A two-dimensional donor with Rashba and Dresselhaus couplings

In effective atomic units, H = ½p² + 1.2σ_xp_y − 0.8σ_yp_x − 1/r, with Pauli matrices σ. The Rashba and Dresselhaus constants are 1 and 0.2, with x along [110]. Enclose E, the second level with J_z = L_z + σ_z/2 ≡ 1/2 mod 2, in the 2D continuum.

Bounds are rounded outwards (lower ones down, upper ones up). Gaps and percentages come from the printed numbers.

Without the attraction, H₀ has the lowest band ½p² − √((1.2p_y)² + (0.8p_x)²). Its minimum is at |p| = 1.2, where the energy is E₀ = −1.2²/2 = −0.72.

Giving 0.175p² to the attraction puts its second level in this sector, n = 3/2, at −(2/9)/0.35. Then the band of H₀ − 0.175p² starts at −1.2²/1.3 = −72/65. Together, E ≥ −1.7427.

To prove E ≥ ε, show that H − ε has at most one negative eigenvalue. For a share t of the kinetic energy, write H − ε = [t(p² + λ²)/2 − 1/r] + W. The bracket is diagonal in the Sturmians, which are Coulomb functions with the common exponent λ and ⟨1/r⟩ = 1. Its entries are tλn − 1, with n = radial nodes + |m| + ½, so only the first few are negative. If W ≥ 0, then W ≥ WP(PWP)⁻¹PW for any projector P (Aronszajn), and with P on a few Sturmians that leaves a finite matrix.

Now P takes all Sturmians with n ≤ N. The upper bound is Rayleigh–Ritz's in the same shells, with its own λ, and both are checked in interval arithmetic.
N | functions | λ | t | lower | upper | gap/binding | seconds, given λ
3/2 | 4 | 1.7 | 0.3 | −1.47 | −0.22 | 3.1 | 0.008
5/2 | 9 | 1.5 | 0.26 | −1.27 | −1.01 | 0.64 | 0.008
9/2 | 25 | 1.5 | 0.208 | −1.146 | −1.115 | 0.076 | 0.01
13/2 | 49 | 1.5 | 0.2 | −1.1295 | −1.1265 | 0.0074 | 0.01
19/2 | 100 | 1.5 | 0.2 | −1.127905 | −1.127817 | 2.2e-4 | 0.02
27/2 | 196 | 1.5 | 0.2 | −1.12786892 | −1.12786839 | 1.3e-6 | 0.04
39/2 | 400 | 1.5 | 0.2 | −1.12786870538 | −1.12786870517 | 5.1e-10 | 0.2
The binding energy obeys 0.40786870517 ≤ E₀ − E ≤ 0.40786870538, and relative gaps use its lower end. The earlier lower bound falls short of the best upper one by 151% (shared kinetic energy).

Keeping only the lowest angular momenta, at N = 19/2 and the same λ, with t searched afresh:
max abs(m) | its weight in ψ at N = 39/2 (uncertified) | lower | upper
0 | 0.0169 | −1.82 | −0.22
1 | 0.4637 | −1.43 | −0.86
2 | 0.3922 | −1.24 | −1.074
3 | 0.0724 | −1.165 | −1.094
4 | 0.0460 | −1.1352 | −1.1237

The best Ritz function's moments (uncertified) are ⟨1/r⟩ ≈ 0.741, ⟨r⟩ ≈ 1.79, ⟨σ_xp_y⟩ ≈ −0.951 and ⟨σ_yp_x⟩ ≈ 0.467.

Other levels, bounded the same way:
sector | level | lower | upper | level − E ≥ | ≤
J_z ≡ 1/2 mod 2 | 1 | −2.93447 | −2.93442 | −1.80661 | −1.80655

Varying a factor on the coupling:
factor | E₀ | binding at least | at most
0.3 | −0.0648 | 0.28627 | 0.28628
0.7 | −0.3528 | 0.37368 | 0.37369
1 | −0.72 | 0.40786 | 0.40787
1.4 | −1.4112 | 0.42172 | 0.42173